Entropy of the four-colouring problem on the dice lattice

The infinite dice lattice has sites A, B and C in each cell (x,y). The bonds are A–B, A–B(−1,0), A–B(0,−1), B–C, B–C(−1,0), B–C(0,−1) and their translates, where a bare letter means cell 0. Each site has one of the colours a, b, c, d, and δᵢⱼ is 1 for equal colours and 0 otherwise. The Boltzmann weight has a factor (1 − δᵢⱼ) for each bond. Z sums these weights on a box of N sites with free boundaries. Bound p = lim (ln Z)/N, the entropy per site.

Bounds are rounded outwards (lower ones down, upper ones up). Gaps and percentages come from the printed numbers.

Give the states a, b, c, d independent probabilities (1/3, 1/3, 0, 1/3) on A and C; (0, 0, 1, 0) on B, which breaks no exclusion. No state has an entropy above p, so p ≥ 0.7324.

Order the sites by y, then x, then letter, and write the weight as a product of one factor W per site, which depends on that site and on a few earlier ones, its shield. Summing over the last site turns its W into a number R(shield), and so on backwards, so each site multiplies Z by between min R and max R. Moving a positive factor from some sites in one W to their translates in another leaves p unchanged, and can make R more even. Each site is numbered 0, and its shield 1, 2, … is the first k of its list, but always includes those before the semicolon, with which it interacts.
A: B(−1,0), B(0,−1); C(−1,0), C(0,−1), B(1,−1), C(1,−1), B(2,−1), C(2,−1)
B: A, C(−1,0), C(0,−1); B(1,−1), C(1,−1), B(2,−1), B(−1,0), C(2,−1)
C: B; C(1,−1), B(2,−1), B(1,−1), C(2,−1), C(−1,0), B(3,−1), B(−1,0)
Shield states are listed up to permuting the colours. States that break an exclusion within the shield cannot occur, and are left out.

With nothing moved, only the sites that interact with site 0 matter.
A: W = (1 − δ₀₁)(1 − δ₀₂), so R(aa) = 3, R(ab) = 2.
B: W = (1 − δ₀₁)(1 − δ₀₂)(1 − δ₀₃), so R(aaa) = 3, R(aab) = R(aba) = R(abb) = 2, R(abc) = 1.
C: W = (1 − δ₀₁), and R = 3 always.
Hence 2 × 1 × 3 ≤ e^(3p) ≤ 3 × 3 × 3, and 0.597 ≤ p ≤ 1.099.

At k = 2, move factors from 2,3 of B to 0,2 of C.
A: W = (1 − δ₀₁)(1 − δ₀₂), so R(aa) = 3, R(ab) = 2.
B: W = (1 − δ₀₁)(1 − δ₀₂)(1 − δ₀₃) · (2/3)^δ₂₃, so R(aaa) = R(aab) = R(aba) = 3×2/3 = 2, R(abb) = 2×2/3 = 4/3, R(abc) = 1.
C: W = (1 − δ₀₁) · (3/2)^δ₀₂, so R(aa) = 3, R(ab) = 3/2 + 2 = 7/2.
Hence 2 × 1 × 3 ≤ e^(3p) ≤ 3 × 2 × 7/2, and 0.597 ≤ p ≤ 1.015.

At k = 4, move factors from 1,2 of A to 0,4 of B; 2,3 of A to 4,0 of C; 1,2 of B to 0,3 of A; 1,3 of B to 0,4 of A and 2,3 of B to 0,2 of C.
A: With the exclusion already obeyed on 1–3 and 2–4, W = (1 − δ₀₁)(1 − δ₀₂) · (3/4)^δ₁₂ · (8/7)^δ₂₃ · (5/4)^(δ₀₃ + δ₀₄), so R(aabb) = 75/64 + 2×3/4 = 171/64, R(aabc) = 21/8, R(abba) = 16/7, R(abbc) = 18/7, R(abca) = 5/4 + 1 = 9/4, R(abcc) = 41/16, R(abcd) = 5/2.
B: With the exclusion already obeyed on 3–4, W = (1 − δ₀₁)(1 − δ₀₂)(1 − δ₀₃) · (4/3)^δ₀₄ · (4/5)^(δ₁₂ + δ₁₃ + δ₂₃), so R(aaab) = 256/375 + 2×64/125 = 128/75, R(aaba) = R(abab) = R(abba) = 2×4/5 = 8/5, R(aabc) = R(abac) = R(abbc) = 16/15 + 4/5 = 28/15, R(abca) = R(abcb) = 1, R(abcd) = 4/3.
C: With the exclusion already obeyed on 2–3 and 2–4, W = (1 − δ₀₁) · (7/8)^δ₀₄ · (5/4)^δ₀₂, so R(aabb) = R(aabc) = 7/8 + 2 = 23/8, R(abaa) = R(abca) = 5/4 + 2 = 13/4, R(abac) = R(abcc) = R(abcd) = 5/4 + 7/8 + 1 = 25/8.
Hence 9/4 × 1 × 23/8 ≤ e^(3p) ≤ 171/64 × 28/15 × 13/4, and 0.622 ≤ p ≤ 0.929.

Next, arbitrary moved factors are optimized for each side separately, the lower one by a local search. The upper bound is then the Markov entropy decomposition, which replaces the entropy per site by that of a site given its shield. Gaps are relative to Δ ≈ 0.852, the midpoint of the best bounds.
k | shield states | p ≥ | p ≤ | gap/Δ | time
1 | 8 | 0.732 | 1.099 | 43% | 0.2 s
2 | 9 | 0.760 | 1.015 | 30% | 0.2 s
3 | 11 | 0.780 | 1.012 | 27% | 0.3 s
4 | 24 | 0.807 | 0.894 | 10% | 0.4 s
5 | 64 | 0.811 | 0.894 | 9.7% | 0.5 s
6 | 184 | 0.817 | 0.876 | 6.9% | 1 s
7 | 489 | 0.828 | 0.870 | 4.9% | 9 s
8 | 1,461 | 0.836 | 0.867 | 3.6% | 2 s

Adding C(0,−1) for A, B(1,−1) for B and B(1,−1) for C at k = 4 divides the gap by 2.7, while adding B(1,−1) for A, C(1,−1) for B and C(2,−1) for C at k = 5 removes 4.6% of it. The table's lower bounds first beat the product state's at k = 2. The Bethe approximation, 0.8209, lies 1.8% of Δ below the best lower bound. At k = 7, the upper bound is 1.099 with nothing moved, no better with one-site factors, 0.900 with pairs, 0.880 with triples and 0.870 with four-site factors, as with all factors.